Two bosons in a one-dimensional trap with a point barrier

Two identical bosons A of mass 1 move on a continuous line, each in a harmonic trap with ħ = ω = 1, at whose centre sits a fixed point barrier B. Pairs repel by gδ(x − x′), with g(AA) = 5 and g(AB) = 2. E is the third level of even parity.

Bounds are rounded outwards (lower ones down, upper ones up). Gaps come from the printed numbers.

In mass-scaled coordinates this is a plane oscillator, where a pair of reduced mass μ makes a δ line of strength γ = g√μ: 5√(1/2) = 3.5355 for AA and 2√1 = 2.0000 for AB. Each ordering fills a wedge of angle φ, with cos²φ = (1/2) × 1/1² = 1/2 (45.00°) for AAB and φ = 90° for ABA. Free levels are 1, 3, 3, 5, 5, 5, 7, 7, …, and hard cores on all three pairs give 3 + 180°/90.00° in ABA, so 3 ≤ E ≤ 5.

In the free states with (2, 0) and (0, 2) quanta along and across AA, √π V = 3.5355 × [[1, 0], [0, 1/2]] + 2 × 2.0000 × [[3/8, 3/8], [3/8, 3/8]] ≈ [[5.036, 1.500], [1.500, 3.268]], with eigenvalues 2.411 and 5.893, so first order estimates 3 + 5.893/√π = 6.325, beyond even the hard-core value.

Weinstein weakens each line by letting it act on only n Hermite modes. With G their free resolvent, each negative eigenvalue of 1/γ + G(ε) is a level lifted above ε. Take ε = 4.08 and the mode exp(−x²/2), which leaves 3.58 for the motion across. On one line G = Γ(−1.54)/2Γ(−1.04) = 0.0470. Between lines √π G = Σⱼ C(2j, j) 4⁻ʲ cos²ʲφ/(2j + 1 − ε):
AA and AB: −1/3.08 − (1/4)/1.08 + (3/32)/0.92 + (5/128)/2.92 + (35/2048)/4.92 + …, so the whole series gives G = −0.2458
AB and the other AB: −1/3.08, so G = −0.1832.
On AA and the normalized sum of the AB modes (whose coupling to AA gains √2), 1/γ + G = [[0.2828 + 0.0470, −0.3476], [−0.3476, 0.5000 + 0.0470 − 0.1832]], with eigenvalues −0.0012 and 0.695. Of three free levels under 4.08, two can stay, so E ≥ 4.08. At 4.13, [[0.359, −0.330], [−0.330, 0.396]] lifts zero of three, too few.

Rayleigh–Ritz with polynomials in each wedge's polar coordinates gives upper bounds. Gaps are relative to the shift from 3, about 1.43.
n | trial functions | lower | upper | gap | time
1 | hard cores | 4.08 | 5.00 | 64% | 50 ms
2 | 15 | 4.15 | 4.82 | 47% | 60 ms
4 | 45 | 4.411 | 4.429 | 1.3% | 60 ms
8 | 91 | 4.4252 | 4.4287 | 0.24% | 90 ms
16 | 191 | 4.42772 | 4.42864 | 0.064% | 0.19 s
32 | 305 | 4.42835 | 4.42864 | 0.020% | 0.48 s
So 4.42835 ≤ E ≤ 4.42864. Eight modes give 4.018 without AA (whose trial ⟨V⟩ is 0.103) and 3.726 without AB (whose trial ⟨V⟩ is 0.372).

The same methods enclose the other low levels of this symmetry.
level | free | bounds (lower at n = 8) | all cores hard
lowest | 1 | [2.5077, 2.5090] | 1 + 180°/90.00° ≈ 3.000 in ABA
second | 3 | [3.93499, 3.93530] | 1 + 180°/45.00° ≈ 5.000 in AAB
fourth | 5 | [5.83579, 5.83661] | 3 + 180°/45.00° ≈ 7.000 in AAB
fifth | 5 | [6.27987, 6.28036] | 5 + 180°/90.00° ≈ 7.000 in ABA
sixth | 5 | [6.3618, 6.3682] | 1 + 540°/90.00° ≈ 7.000 in ABA

Scaling all couplings:
g(AA), g(AB) | lower at n = 16 | upper
0.5, 0.2 | 3.302708 | 3.302731
2.5, 1 | 4.04678 | 4.04738
10, 4 | 4.68946 | 4.69031
50, 20 | 4.93291 | 4.93346